Sums of squares for a spin-½ chain with XXZ, ZXX, X and Z terms

Each site n ∈ ℤ has a spin ½, with Pauli matrices Xₙ, Yₙ, Zₙ, and

H = Σₙ [XₙXₙ₊₁Zₙ₊₂ + ZₙXₙ₊₁Xₙ₊₂ + 2 Xₙ − 0.5 Zₙ].

Bound the ground-state energy per site, e, by writing H as a constant plus squares.

Bounds are rounded outwards (lower ones down, upper ones up), but values after ≈ are rounded to the nearest. Gaps come from the printed numbers.

Term by term, e ≥ −4.5. Anticommuting terms do better, with a term shared among its translates where that helps: (0.5X₁X₂Z₃ + 0.5X₂X₃Z₄ − 0.5Z₂)² = 0.75 and (Z₁X₂X₃ + 2X₁)² = 5, so e ≥ −√0.75 − √5 ≥ −3.103.

A square A†A has a nonnegative mean, and a Pauli string's lies in [−1, 1]. Write ≃ for equality once summed over translates.
A = 2 − X₁X₂ + 2X₁X₂Z₃ has A†A = 9 − 4Z₃ − 4X₁X₂ + 8X₁X₂Z₃ ≃ 9 − 4Z₁ − 4X₁X₂ + 8X₁X₂Z₃.
B = 3 + 3X₁ + X₁X₂ + 2Z₁X₂X₃ has B†B = 23 + 18X₁ + 6X₂ + 6X₁X₂ + 12Z₁X₂X₃ ≃ 23 + 24X₁ + 6X₁X₂ + 12Z₁X₂X₃.
The summand of H is then ≃ (1/8) A†A + (1/12) B†B − 73/24, so e ≥ −73/24 ≈ −3.0417.

A better choice:
C = 3 + 2X₃ + 2X₁X₂Z₃ has C†C = 17 + 12X₃ + 12X₁X₂Z₃ ≃ 17 + 12X₁ + 12X₁X₂Z₃.
D = 2 − Z₁ + X₂ + X₃ + Z₁X₂X₃ has D†D = 8 − 4Z₁ + 4X₂ + 4X₃ + 4Z₁X₂X₃ ≃ 8 + 8X₁ − 4Z₁ + 4Z₁X₂X₃.
The summand of H is then ≃ (1/12) C†C + (1/8) D†D − 29/12 + (1/2) Z₁X₂X₃, so e ≥ −29/12 − 1/2 = −35/12 ≈ −2.9167.

A better choice:
E = 9 + 6X₃ − Z₃ + 5X₁X₂Z₃ + 2X₂X₃Z₄ + 2X₃X₄Z₅ has E†E = 151 + 108X₃ − 18Z₃ − 10X₁X₂ + 24X₄Z₅ + 24X₂Z₄ + 90X₁X₂Z₃ + 36X₂X₃Z₄ + 36X₃X₄Z₅ ≃ 151 + 108X₁ − 18Z₁ − 10X₁X₂ + 24X₁Z₂ + 24X₁Z₃ + 162X₁X₂Z₃.
F = 4 + 3X₁ + 3X₂ − 2X₃ − 8iY₃ − 10Z₃ + 3X₄ + 3X₅ has F†F = 220 + 24X₁ + 24X₂ + 144X₃ − 112Z₃ + 24X₄ + 24X₅ + 18X₁X₂ − 12X₂X₃ − 60X₂Z₃ − 12X₃X₄ − 60Z₃X₄ + 18X₄X₅ − 12X₁X₃ − 60X₁Z₃ + 18X₂X₄ − 12X₃X₅ − 60Z₃X₅ + 18X₁X₄ + 18X₂X₅ + 18X₁X₅ ≃ 220 + 240X₁ − 112Z₁ + 12X₁X₂ − 60X₁Z₂ − 60Z₁X₂ − 6X₁X₃ − 60X₁Z₃ − 60Z₁X₃ + 36X₁X₄ + 18X₁X₅.
G = 10 + 5X₃ − Z₃ + X₄ + X₅ + 2Z₁X₂X₃ + 2Z₂X₃X₄ + 5Z₃X₄X₅ has G†G = 161 + 100X₃ − 20Z₃ + 20X₄ + 20X₅ + 20Z₁X₂ + 4Z₂X₃ + 10X₃X₄ + 8Z₃X₄ − 8X₄X₅ + 20Z₂X₄ + 10X₃X₅ + 8Z₃X₅ + 40Z₁X₂X₃ + 40Z₂X₃X₄ + 100Z₃X₄X₅ + 4Z₁X₂X₃X₄ + 4Z₂X₃X₄X₅ + 4Z₁X₂X₃X₅ ≃ 161 + 140X₁ − 20Z₁ + 2X₁X₂ + 32Z₁X₂ + 10X₁X₃ + 28Z₁X₃ + 180Z₁X₂X₃ + 8Z₁X₂X₃X₄ + 4Z₁X₂X₃X₅.
J = 1 + 4X₁ − X₃ − 2X₄ − X₅ + 2Z₁X₂X₃ has J†J = 27 + 8X₁ − 2X₃ − 4X₄ − 2X₅ − 4Z₁X₂ + 4X₃X₄ + 4X₄X₅ − 8X₁X₃ + 2X₃X₅ − 16X₁X₄ − 8X₁X₅ + 4Z₁X₂X₃ − 8Z₁X₂X₃X₄ − 4Z₁X₂X₃X₅ ≃ 27 + 8X₁X₂ − 4Z₁X₂ − 6X₁X₃ − 16X₁X₄ − 8X₁X₅ + 4Z₁X₂X₃ − 8Z₁X₂X₃X₄ − 4Z₁X₂X₃X₅.
The summand of H is then ≃ 0.00617 E†E + 0.00247 F†F + 0.00529 G†G + 0.0053 J†J − 2.46986 + 0.00024 X₁ − 0.0065 Z₁ − 0.02092 X₁X₂ + 0.00012 X₁Z₂ + 0.00012 Z₁X₂ − 0.00628 X₁X₃ + 0.00012 X₁Z₃ + 0.00008 Z₁X₃ − 0.00412 X₁X₄ − 0.00206 X₁X₅ + 0.00046 X₁X₂Z₃ + 0.0266 Z₁X₂X₃ + 0.00008 Z₁X₂X₃X₄ + 0.00004 Z₁X₂X₃X₅, so e ≥ −2.5376, after subtracting the sizes of the leftover strings.

Matrix-product states of bond dimension χ give e ≤ −2.375 (χ = 2), −2.3966 (χ = 4) and −2.3967 (χ = 8 to 32). From its unrounded means, the best has ⟨E†E⟩ = 7.2, ⟨F†F⟩ = 3.4, ⟨G†G⟩ = 8.2 and ⟨J†J⟩ = 2.2. With their weights these contribute 0.044 + 0.008 + 0.043 + 0.012 = 0.107 to its excess of about 0.141 over −2.5376, and the leftover strings the rest. The best product state found has −2.3128, which puts the correlation energy at about 0.0839. Gaps to −2.3967 below are fractions of that.

A semidefinite program finds the best squares built from all strings, of limited length, in a window of sites, with leftover terms of H bounded by their size:

most factors | most sites spanned | window | strings | e ≥ | gap | time
1 | 1 | 4 | 13 | −4.062 | 20× | 0.01 s
1 | 1 | 12 | 37 | −4.062 | 20× | 0.02 s
2 | 2 | 4 | 40 | −2.50001 | 123% | 0.03 s
2 | 2 | 10 | 112 | −2.449 | 62% | 0.3 s
2 | 3 | 6 | 100 | −2.4017 | 6.0% | 0.2 s
3 | 3 | 4 | 112 | −2.50001 | 123% | 0.1 s
3 | 3 | 6 | 208 | −2.4000 | 3.9% | 2 s
2 | 3 | 10 | 184 | −2.3982 | 1.8% | 2 s

So −2.3982 ≤ e ≤ −2.3967. The lower bound comes from the row (2, 3, 10), by a separate certificate that is not printed. The row (2, 3, 6) falls from −2.4017 to −2.4029 when the squares may not use Xₙ anywhere, −2.4026 without XₙZₙ₊₁, −2.4026 without ZₙXₙ₊₁, −2.4025 without XₙYₙ₊₁, −2.4025 without YₙXₙ₊₁, −2.4023 without Yₙ, −2.4023 without Zₙ and −2.4022 without XₙXₙ₊₁. Other strings, which it uses no more than these, were not tested.

uncertified mean | best row's optimum | trial state
XₙXₙ₊₁Zₙ₊₂ | −0.404 | −0.401
ZₙXₙ₊₁Xₙ₊₂ | −0.404 | −0.401
Xₙ | −0.884 | −0.888
Zₙ | −0.358 | −0.360
XₙXₙ₊₁ | 0.772 | 0.778
XₙZₙ₊₁ | 0.381 | 0.381
ZₙXₙ₊₁ | 0.381 | 0.381
XₙXₙ₊₂ | 0.773 | 0.778
XₙZₙ₊₂ | 0.381 | 0.379